Casimir inequalities for the spin-(½, 2, ½) Heisenberg diamond chain

Each cell n ∈ ℤ has spins aₙ, bₙ and cₙ of lengths ½, 2 and ½ (ħ = 1), and

H = Σₙ [2 (aₙ·bₙ + aₙ·cₙ + bₙ·aₙ₊₁ + cₙ·aₙ₊₁) + bₙ·cₙ].

Bound the ground-state energy per cell, e, in exact rationals by adding angular momenta.

Bounds and percentage ranges are rounded outwards (lower ends down, upper ends up), but a fraction's decimal after ≈ is rounded to the nearest. The gap and percentages come from the printed bounds.

Averaged over n, let x = ⟨aₙ·bₙ + bₙ·aₙ₊₁⟩/2, y = ⟨aₙ·cₙ + cₙ·aₙ₊₁⟩/2 and z = ⟨bₙ·cₙ⟩, so that e = 4x + 4y + z. A block here is two groups of spins, with one coupling inside each and one between them. The pairs in a group of total length A add up to [A(A + 1) − Σs(s + 1)]/2, and groups of lengths A ≥ B have a scalar product in [−B(A + 1), AB]. A block's lowest level, averaged over its images under the lattice's symmetries, is a linear inequality on the means, and a linear program combines these.

Single bonds give x ≥ −3/2, y ≥ −3/4 and z ≥ −3/2, so e ≥ −6 − 3 − 3/2 = −21/2 = −10.5.

Blocks of three spins:
- a₂·(b₁ + b₂) ≥ −½×(4 + 1), so x ≥ −5/4 (the last optimum had −3/2).
- With b₁ + c₁ of length 3/2 or 5/2, 5 a₁·(b₁ + c₁) + b₁·c₁ is at least −25/4 − 3/2 = −31/4 or −35/4 + 1 = −31/4, so 5x + 5y + z ≥ −31/4 (was −51/4).
- With a₁ + c₁ of length 0 or 1, b₁·(a₁ + c₁) + 3 a₁·c₁ is at least 0 − 9/4 = −9/4 or −3 + 3/4 = −9/4, so x + 3y + z ≥ −9/4 (was −21/4).
Then e = x + (1/2)(5x + 5y + z) + (1/2)(x + 3y + z) ≥ −5/4 − 31/8 − 9/8 = −25/4 = −6.25. An optimal point is x = −5/4, y = −1/4, z = −1/4. Such blocks of four, five or six gain nothing in x, y and z alone.

Bring in the uncoupled p = ⟨bₙ·cₙ₊₁ + cₙ·bₙ₊₁⟩/2, q = ⟨bₙ·bₙ₊₁⟩ and r = ⟨cₙ·cₙ₊₁⟩, which must cancel in the end:
- With b₁ + c₁ + b₂ + c₂ of length 0, 1, 2, 3, 4 or 5, 6 a₂·(b₁ + c₁ + b₂ + c₂) + b₁·c₁ + b₁·b₂ + b₁·c₂ + c₁·b₂ + c₁·c₂ + b₂·c₂ is at least −27/4, −47/4, −51/4, −51/4, −47/4 or −39/4, so 12x + 12y + 2z + 2p + q + r ≥ −51/4.
- With b₁ + c₁ + b₂ + c₂ of length 0, 1, 2, 3, 4 or 5, 8 a₂·(b₁ + c₁ + b₂ + c₂) + b₁·c₁ + b₁·b₂ + b₁·c₂ + c₁·b₂ + c₁·c₂ + b₂·c₂ is at least −27/4, −55/4, −63/4, −67/4, −67/4 or −63/4, so 16x + 16y + 2z + 2p + q + r ≥ −67/4.
- With b₁ + c₁ and b₂ + c₂ of lengths (3/2, 3/2), (3/2, 5/2), (5/2, 3/2) or (5/2, 5/2), −5 (b₁ + c₁)·(b₂ + c₂) + 3 b₁·c₁ + 5 b₂·c₂ is at least −45/4 − 9/2 − 15/2 = −93/4, −75/4 − 9/2 + 5 = −73/4, −75/4 + 3 − 15/2 = −93/4 or −125/4 + 3 + 5 = −93/4, so 8z − 10p − 5q − 5r ≥ −93/4.
Then e = (1/9)(12x + 12y + 2z + 2p + q + r) + (1/6)(16x + 16y + 2z + 2p + q + r) + (1/18)(8z − 10p − 5q − 5r) ≥ −17/12 − 67/24 − 31/24 = −11/2 = −5.5. An optimal point is x = −19/16, y = 3/16, z = −3/2, p = −17/38, q = 59/19, r = 3/76.

All two-group blocks of up to six among seven consecutive spins (ordered a₁, b₁, c₁, a₂, …), with 13 unknowns, stay at −11/2. The uncoupled p, q and r were picked with hindsight, by trying subsets of the means in this program's certificate.

From above, take products of blocks in which two groups at full length are coupled to their least total spin. The projection theorem gives the moments, and a bond between blocks has their product. Periods of 1, 2 and 3 cells were searched.
- Single spins, repeated every cell: point a₁, c₁ up and b₁ down. Then x = −1, y = 1/4 and z = −1, so e ≤ −4.
- Pairs, repeated every cell: couple b₁ with c₁ to total spin 3/2, pointing down, so that ⟨b₁·c₁⟩ = −3/2, ⟨bᶻ₁⟩ = −9/5 and ⟨cᶻ₁⟩ = 3/10; point a₁ up. Then x = −9/10, y = 3/20 and z = −3/2, so e ≤ −9/2 = −4.5.
- Up to five spins, repeated every three cells: couple b₁ + c₁ (spin 5/2) with a₁ + a₂ (spin 1) to total spin 3/2, pointing up, so that, for example, ⟨a₁·b₁⟩ = −7/5, ⟨a₁·c₁⟩ = −7/20, ⟨bᶻ₁⟩ = 42/25, ⟨cᶻ₁⟩ = 21/50 and ⟨aᶻ₁⟩ = −3/10; couple b₂ + b₃ (spin 4) with c₂ + a₃ + c₃ (spin 3/2) to total spin 5/2, pointing up, so that, for example, ⟨b₂·c₂⟩ = −5/4, ⟨bᶻ₂⟩ = 25/14 and ⟨cᶻ₂⟩ = −5/14. Then x = (−2×7/5 − 2×15/28 − 2×5/4)/6 = −223/210, y = (−2×7/20 + 2×1/4 + 2×3/28)/6 = 1/420 and z = (1 − 2×5/4)/3 = −1/2, so e ≤ −199/42 ≈ −4.7381.

Numerically, locally translation-invariant density matrices on 8 spins certify e ≥ −5.445 (1 s for the best cluster tried), and a matrix-product state of bond dimension 32 certifies e ≤ −5.434 (0.9 s). The gap between the rational bounds −11/2 and −199/42 is 0.762, about 14% of |e| ≈ 5.434. By the numerical bounds, the rational lower bound's own error is 7 to 9% of that gap.

The matrix-product state has x = −1.1803, y = 0.1967, z = −1.5000, p = −0.4996, q = 2.9977 and r = 0.0833 (uncertified). Its excess over −11/2 is the sum of each inequality's slack times its multiplier:

inequality | slack | multiplier | product
12x + 12y + 2z + 2p + q + r ≥ −51/4 | 0.0286 | 1/9 | 0.0032
16x + 16y + 2z + 2p + q + r ≥ −67/4 | 0.0942 | 1/6 | 0.0157
8z − 10p − 5q − 5r ≥ −93/4 | 0.8410 | 1/18 | 0.0467

These products, from the rounded means, add up to 0.0656.

With coupling J on the z bonds, e = 4x + 4y + Jz. Keep to coupled pairs. Other blocks then matter too:
- a₂·(b₁ + c₁ + b₂ + c₂) ≥ −½×(5 + 1), so x + y ≥ −3/2.
- With a₁ + b₁ of length 3/2 or 5/2, 5 c₁·(a₁ + b₁) + a₁·b₁ is at least −25/4 − 3/2 = −31/4 or −35/4 + 1 = −31/4, so x + 5y + 5z ≥ −31/4.

J | optimal x, y, z | e ≥
0 to 4/3 | −5/4, −1/4, −1/4 | −6 − (1/4)J
4/3 to 4 | −5/4, 3/20, −29/20 | −22/5 − (29/20)J
4 to 8 | −5/4, 1/5, −3/2 | −21/5 − (3/2)J